Temple's inequality for hard-core bosons on an open chain of six sites

The bonds ⟨ij⟩ are 1–2, 2–3, 3–4, 4–5, 5–6. N bosons, at most one to a site, have H = Σ [V nᵢnⱼ − t(bᵢ†bⱼ + bⱼ†bᵢ)]. Enclose the lowest eigenvalue E₀ for
  (a) N = 3; t = 1; V = 8
  (b) N = 3; t = 1; V = 6
  (c) N = 3; t = 1; V = −1

Bounds on energies and overlaps are rounded outwards (lower ones down, upper ones up). Percentages come from the rounded numbers as printed.

(a) No off-diagonal element is positive, so by Perron–Frobenius some ground state is nonnegative and has every symmetry. Up to the site permutation (1 6)(2 5)(3 4), the amplitudes (with their weights) are ψ₁ on 111000 (2), ψ₂ on 110100 (2), ψ₃ on 110010 (2), ψ₄ on 110001 (2), ψ₅ on 101100 (2), ψ₆ on 101010 (2), ψ₇ on 101001 (2), ψ₈ on 100110 (2), ψ₉ on 011100 (2), ψ₁₀ on 011010 (2). The weight w counts the configurations that share an amplitude. H is symmetric for the squared norm Σ wψ², and ⟨H⟩ = Σ wψ(Hψ)/Σ wψ². On the amplitudes, H acts as
  (Hψ)₁ = 16ψ₁ − ψ₂
  (Hψ)₂ = −ψ₁ + 8ψ₂ − ψ₃ − ψ₅
  (Hψ)₃ = −ψ₂ + 8ψ₃ − ψ₄ − ψ₆
  (Hψ)₄ = −ψ₃ + 8ψ₄ − ψ₇
  (Hψ)₅ = −ψ₂ + 8ψ₅ − ψ₆ − ψ₉
  (Hψ)₆ = −ψ₃ − ψ₅ − ψ₇ − ψ₈ − ψ₁₀
  (Hψ)₇ = −ψ₄ − ψ₆ − ψ₇ − ψ₈
  (Hψ)₈ = −ψ₆ − ψ₇ + 8ψ₈ − ψ₁₀
  (Hψ)₉ = −ψ₅ + 16ψ₉ − ψ₁₀
  (Hψ)₁₀ = −ψ₆ − ψ₈ − ψ₉ + 7ψ₁₀

Delete row and column 7. What is left maps (1, 1, 1, 1, 1, 5, 1, 1, 1) to (15, 5, 1, 7, 1, −4, 2, 14, 0), so none of its levels is below the smallest entry-by-entry ratio of the second vector to the first (Barta). By interlacing, the second level of these equations is at least β = −4/5. Then ⟨(H − E₀)(H − β)⟩ ≥ 0 gives E₀ ≥ ⟨H⟩ − σ²/(β − ⟨H⟩), for a state of variance σ² with ⟨H⟩ < β (Temple), while E₀ ≤ ⟨H⟩.

ψ = (0, 0, 0, 0, 0, 3, 4, 1, 0, 0) has Hψ = (0, 0, −3, −4, −3, −5, −8, 1, 0, −4), and
  ⟨ψ|ψ⟩ = 18 + 32 + 2 = 52
  ⟨ψ|Hψ⟩ = −30 − 64 + 2 = −92
  ⟨Hψ|Hψ⟩ = 18 + 32 + 18 + 50 + 128 + 2 + 32 = 280
So ⟨H⟩ = −92/52 = −23/13 ≤ −1.7692 and σ² = 280/52 − (92/52)² ≈ 2.2544. In terms of the three sums, Temple's bound is (β⟨ψ|Hψ⟩ − ⟨Hψ|Hψ⟩)/(β⟨ψ|ψ⟩ − ⟨ψ|Hψ⟩), so E₀ ≥ [−(4/5)·(−92) − 280]/[−(4/5)·52 + 92] = −86/21 ≥ −4.0953.

ψ = (0, 0, 1, 1, 1, 8, 11, 2, 0, 1) has Hψ = (0, −2, −1, −4, 0, −16, −22, −4, −2, −3), and
  ⟨ψ|ψ⟩ = 2 + 2 + 2 + 128 + 242 + 8 + 2 = 386
  ⟨ψ|Hψ⟩ = −2 − 8 − 256 − 484 − 16 − 6 = −772
  ⟨Hψ|Hψ⟩ = 8 + 2 + 32 + 512 + 968 + 32 + 8 + 18 = 1580
So ⟨H⟩ = −772/386 = −2 and σ² = 1580/386 − (772/386)² ≈ 0.0933. Then E₀ ≥ [−(4/5)·(−772) − 1580]/[−(4/5)·386 + 772] = −401/193 ≥ −2.0778. This state's squared overlap with the ground state is at least (β − ⟨H⟩)/(β − E₀) (Eckart), and so by the lower bound at least 0.939.

Hence −2.0778 ≤ E₀ ≤ −2, a gap of 3.9% of the trial energy's depth below the best unsymmetrized configuration (at 0). Numerically (uncertified) E₀ ≈ −2.0078, so the lower bound has 90% of the slack.

(b) Now
  (Hψ)₁ = 12ψ₁ − ψ₂
  (Hψ)₂ = −ψ₁ + 6ψ₂ − ψ₃ − ψ₅
  (Hψ)₃ = −ψ₂ + 6ψ₃ − ψ₄ − ψ₆
  (Hψ)₄ = −ψ₃ + 6ψ₄ − ψ₇
  (Hψ)₅ = −ψ₂ + 6ψ₅ − ψ₆ − ψ₉
  (Hψ)₆ = −ψ₃ − ψ₅ − ψ₇ − ψ₈ − ψ₁₀
  (Hψ)₇ = −ψ₄ − ψ₆ − ψ₇ − ψ₈
  (Hψ)₈ = −ψ₆ − ψ₇ + 6ψ₈ − ψ₁₀
  (Hψ)₉ = −ψ₅ + 12ψ₉ − ψ₁₀
  (Hψ)₁₀ = −ψ₆ − ψ₈ − ψ₉ + 5ψ₁₀

Delete row and column 7. What is left maps (1, 1, 1, 1, 1, 4, 1, 1, 1) to (11, 3, 0, 5, 0, −4, 1, 10, −1), so β = −1.

ψ = (0, 0, 0, 1, 0, 3, 4, 1, 0, 1) has Hψ = (0, 0, −4, 2, −3, −6, −9, −2, −1, 1), and
  ⟨ψ|ψ⟩ = 2 + 18 + 32 + 2 + 2 = 56
  ⟨ψ|Hψ⟩ = 4 − 36 − 72 − 4 + 2 = −106
  ⟨Hψ|Hψ⟩ = 32 + 8 + 18 + 72 + 162 + 8 + 2 + 2 = 304
So ⟨H⟩ = −106/56 = −53/28 ≤ −1.8928 and σ² = 304/56 − (106/56)² ≈ 1.8457. Then E₀ ≥ [106 − 304]/[−56 + 106] = −3.96.

ψ = (0, 0, 1, 1, 1, 6, 8, 2, 0, 1) has Hψ = (0, −2, −1, −3, 0, −13, −17, −3, −2, −3), and
  ⟨ψ|ψ⟩ = 2 + 2 + 2 + 72 + 128 + 8 + 2 = 216
  ⟨ψ|Hψ⟩ = −2 − 6 − 156 − 272 − 12 − 6 = −454
  ⟨Hψ|Hψ⟩ = 8 + 2 + 18 + 338 + 578 + 18 + 8 + 18 = 988
So ⟨H⟩ = −454/216 = −227/108 ≤ −2.1018 and σ² = 988/216 − (454/216)² ≈ 0.1563. Then E₀ ≥ [454 − 988]/[−216 + 454] = −267/119 ≥ −2.2437. This state's squared overlap with the ground state is at least 0.885.

Hence −2.2437 ≤ E₀ ≤ −2.1018, a gap of 6.8% of the trial energy's depth below the best unsymmetrized configuration (at 0). Numerically E₀ ≈ −2.1169, so the lower bound has 89% of the slack.

(c) Now
  (Hψ)₁ = −2ψ₁ − ψ₂
  (Hψ)₂ = −ψ₁ − ψ₂ − ψ₃ − ψ₅
  (Hψ)₃ = −ψ₂ − ψ₃ − ψ₄ − ψ₆
  (Hψ)₄ = −ψ₃ − ψ₄ − ψ₇
  (Hψ)₅ = −ψ₂ − ψ₅ − ψ₆ − ψ₉
  (Hψ)₆ = −ψ₃ − ψ₅ − ψ₇ − ψ₈ − ψ₁₀
  (Hψ)₇ = −ψ₄ − ψ₆ − ψ₇ − ψ₈
  (Hψ)₈ = −ψ₆ − ψ₇ − ψ₈ − ψ₁₀
  (Hψ)₉ = −ψ₅ − 2ψ₉ − ψ₁₀
  (Hψ)₁₀ = −ψ₆ − ψ₈ − ψ₉ − 2ψ₁₀

Delete row and column 6. What is left maps (2, 3, 2, 2, 3, 2, 3, 5, 5) to (−7, −10, −7, −6, −11, −7, −10, −18, −18), so β = −11/3.

ψ = (1, 1, 2, 1, 2, 3, 2, 3, 3, 4) has Hψ = (−3, −6, −7, −5, −9, −13, −9, −12, −12, −17), and
  ⟨ψ|ψ⟩ = 2 + 2 + 8 + 2 + 8 + 18 + 8 + 18 + 18 + 32 = 116
  ⟨ψ|Hψ⟩ = −6 − 12 − 28 − 10 − 36 − 78 − 36 − 72 − 72 − 136 = −486
  ⟨Hψ|Hψ⟩ = 18 + 72 + 98 + 50 + 162 + 338 + 162 + 288 + 288 + 578 = 2054
So ⟨H⟩ = −486/116 = −243/58 ≤ −4.1896 and σ² = 2054/116 − (486/116)² ≈ 0.1537. Then E₀ ≥ [−(11/3)·(−486) − 2054]/[−(11/3)·116 + 486] = −408/91 ≥ −4.4836.

ψ = (3, 6, 7, 5, 9, 12, 9, 11, 11, 15) has Hψ = (−12, −25, −30, −21, −38, −51, −37, −47, −46, −64), and
  ⟨ψ|ψ⟩ = 18 + 72 + 98 + 50 + 162 + 288 + 162 + 242 + 242 + 450 = 1784
  ⟨ψ|Hψ⟩ = −72 − 300 − 420 − 210 − 684 − 1224 − 666 − 1034 − 1012 − 1920 = −7542
  ⟨Hψ|Hψ⟩ = 288 + 1250 + 1800 + 882 + 2888 + 5202 + 2738 + 4418 + 4232 + 8192 = 31890
So ⟨H⟩ = −7542/1784 = −3771/892 ≤ −4.2275 and σ² = 31890/1784 − (7542/1784)² ≈ 0.0031. Then E₀ ≥ [−(11/3)·(−7542) − 31890]/[−(11/3)·1784 + 7542] = −6354/1501 ≥ −4.2332. This state's squared overlap with the ground state is at least 0.989.

Hence −4.2332 ≤ E₀ ≤ −4.2275, a gap of 0.26% of the trial energy's depth below the best unsymmetrized configuration (at −2). Numerically E₀ ≈ −4.22881, so the lower bound has 77% of the slack.